Two proposed lower bounds for Po⁴⁴⁺

In atomic units and in the continuum, 40 electrons around a fixed charge 84 have H = Σ (pᵢ²/2 − 84/rᵢ) + Σ 1/rᵢⱼ, with 780 pairs. E is the lowest energy.
Test these claims.
(a) The shells hold 2, 8, 18, 12. Each electron is screened by those in lower shells and by half of the others in its own, so E ≥ −2·83.5²/2 − 8·78.5²/8 − 18·65.5²/18 − 12·50.5²/32.
(b) Bazley's projection gives a pair a repulsion of at least 192/5, from ⟨r₁₂⟩ = 5/192. With 780 pairs added to the bare shells, E ≥ −3528·(2 + 8/4 + 18/9 + 12/16) + 780·192/5.

Final and intermediate bounds are rounded outwards (lower ones down, upper ones up) unless marked otherwise. The gap comes from the printed bounds.

1. A trial state. For this bound, take the filling 1s² 2p⁶ 2s² 3d¹⁰ 3s² 3p⁶ 4f¹², which needn't be the atom's own. Average over determinants and drop exchange. By Newton's theorem each pair repels by at most ⟨1/r⟩ of its later member, so each subshell sees a point charge Z* and can be hydrogenic. Within a nodeless one there is a further factor 1 − C(4n, 2n)/16ⁿ, at most 5/8 for 1s, 0.73 for 2p, 0.78 for 3d and 0.81 for 4f. Some combination of hydrogenic 2p and 3p is orthogonal to the 2p already chosen, and serves as 3p with energy at most −Z*²/18; likewise for 2s and 3s.
1s²: Z* = 84 − 5/16 = 83.6875, energy −2·83.6875²/2 ≤ −7003
2p⁶: Z* = 84 − 2 − 2.5·0.73 = 80.175, energy −6·80.175²/8 ≤ −4821
2s²: Z* = 84 − 8 − 0.5 = 75.5, energy −2·75.5²/8 ≤ −1425
3d¹⁰: Z* = 84 − 10 − 4.5·0.78 = 70.49, energy −10·70.49²/18 ≤ −2760
3s²: Z* = 84 − 20 − 0.5 = 63.5, energy −2·63.5²/18 ≤ −448
3p⁶: Z* = 84 − 22 − 2.5 = 59.5, energy −6·59.5²/18 ≤ −1180
4f¹²: Z* = 84 − 28 − 5.5·0.81 = 51.545, energy −12·51.545²/32 ≤ −996
The sum gives E ≤ −18633.

2. A bound that holds. Without repulsion the levels −3528/n² fill as 2, 8, 18, 12, so E ≥ −3528·(2 + 8/4 + 18/9 + 12/16) = −23814.

3. The claims.
(a) comes to −18382 (rounded down), and is false: the trial state lies at least 251 below it. Newton's theorem makes that the most screening, not the least, so the number is an upper bound.
(b) comes to 6138, and is false: the trial state lies at least 24771 below it. The projection only counts pairs with both electrons in 1s, and at most one of the 780 is there.

Result: −23814 ≤ E ≤ −18633. The gap is 27.8% of the trial state's total binding, 18633.